Four neutrons in the 0i13/2 shell with a quadrupole force: bounds on the lowest I = 9 level

Four neutrons occupy one j = 13/2 orbit, a finite basis of 14 states. In MeV,
H = −n₀ − 0.82 n₂ − 0.44 n₄ + 0.02 n₆ + 0.41 n₈ + 0.48 n₁₀ − 0.05 n₁₂,
where n_J counts the pairs of angular momentum J = 0, 2, …, 12. The pair energies are those of a pure quadrupole–quadrupole attraction, rounded. Bound E, the lowest of the three levels with total spin I = 9.

Bounds are rounded outwards (lower ones down, upper ones up), and the certificate's collected terms down. Gaps and percentages come from the printed numbers.

⟨H⟩ depends only on the mean n_J ≥ 0, so minimizing it under any conditions that every state obeys bounds E from below. There are 4·3/2 = 6 pairs, so E ≥ 6·(−1) = −6. Written as a sum over pairs, I² fixes X = 6 n₂ + 20 n₄ + 42 n₆ + 72 n₈ + 110 n₁₀ + 156 n₁₂ at I(I + 1) + 4·2·j(j + 1) = 90 + 390 = 480. These sum rules give −3.08, at n₀ = 38/13 and n₁₂ = 40/13.

The square of the rank-k multipole operator (k = 2, …, 13) can't be negative. Recoupled into pairs, it is G_k = 4 + 2 Σ R_k(J) n_J ≥ 0, with R_k(J) = −14{13/2 13/2 J; 13/2 13/2 k} (a 6j symbol). With v particles unpaired (the seniority), the quasi-spin Casimir gives n₀ = (4 − v)(12 − v)/28. Only v = 4 occurs here, so n₀ = 0.

Of these 13 inequalities the minimum violates seven. Each step imposes the violated one that raises the bound most. Only the closest runners-up are named, and bounds come from the unrounded minima.
1. G₃ = 4 − (48620 n₀ + 31603 n₂ + 2105 n₄ − 19994 n₆ − 16654 n₈ + 10725 n₁₀ + 17303 n₁₂)/24310 is −4.04 there. Imposing G₃ ≥ 0 gives E ≥ −2.10, at n₂ ≈ 1.43, n₄ ≈ 1.78 and n₁₂ ≈ 2.79. In its place, n₀ ≤ 0 would give −2.65, G₁₃ (which was −1.8) would give −2.66 and G₅ (which was −4.3) would give −2.68.
Now all 13 hold. For a certificate, subtract the conditions with rounded multipliers, collect terms, and give all 6 pairs the lowest coefficient:
H ≥ H − 0.266 G₃ − 0.00409 (X − 480)
≥ 0.899 − 0.468 n₀ − 0.499 n₂ − 0.499 n₄ − 0.371 n₆ − 0.067 n₈ + 0.147 n₁₀ − 0.499 n₁₂
≥ 0.899 − 6·0.499 ≥ −2.10.
Leaving out one group at a time, the linear program falls to −2.65 without the odd-rank G_k, and can spare seniority or the even-rank G_k.

Trial states in this sector bound E from above. The best I = 9 vector in 26 determinants (20 ms), with n_J ≈ 0, 0.73, 1.18, 0.23, 1.41, 0.90, 1.55, gives E ≤ −0.18. (A state of greatest G₂ does as well, to two decimals.) The best vector's excess of 1.92 MeV over −2.10 comes from the certificate's terms (multiplier times value in the unrounded state), led by 0.266·2.60 for G₃ (36%), 0.432·1.41 for n₈ (32%) and 0.646·0.899 for n₁₀ (30%).

For O of the form a†a†a† (T1) or a†a†a (T2), the three-body terms of O†O + OO† ≥ 0 cancel, which leaves 34 matrix conditions on the n_J, of size ≤ 7. Step 1 violates eight, above all T2 at rank 7/2. That one implies −22 n₀ − 7 n₂ + 24 n₄ + 105 n₆ + 85 n₈ + 66 n₁₀ − 39 n₁₂ ≥ 0, where step 1 has −76, and this cut alone gives −1.90. With all 34, a minimum (uncertified) has n_J ≈ 0, 1.47, 0.98, 0.78, 0.002, 0.27, 2.49.
conditions | E ≥ | gap | time
sum rules | −3.08 | 196% | <1 ms
linear program | −2.10 | 130% | 1 ms
+ T1 | −2.10 | 130% | 20 ms
+ T2 | −1.62 | 97% | 70 ms
Gaps to the upper bound are shares of the 1.48 MeV spread of the pair energies. So −1.62 ≤ E ≤ −0.18 MeV, with the lower bound from the T2 row, whose own certificate isn't printed.

Nearby spins have these numbers of levels, two lower bounds and upper bound.
I | levels | linear program | + T1, T2 | E ≤
5 | 3 | −2.34 | −2.01 | −0.32
6 | 5 | −2.29 | −1.96 | −1.34
7 | 3 | −2.24 | −1.86 | −0.16
8 | 6 | −2.17 | −1.75 | −0.91
9 | 3 | −2.10 | −1.62 | −0.18
10 | 5 | −2.02 | −1.48 | −1.08
11 | 3 | −1.93 | −1.32 | −0.72
12 | 4 | −1.83 | −1.15 | −0.41
A further trial vector, of unrestricted spin, puts the ground state at or below −2.06. Run on all 19 possible spins, listed or not, the linear program leaves I ≤ 9 for it, the least bound among the rest being −2.02 at I = 10. Adding T1 and T2 leaves I ≤ 4, the least bound among the rest being −2.01 at I = 5.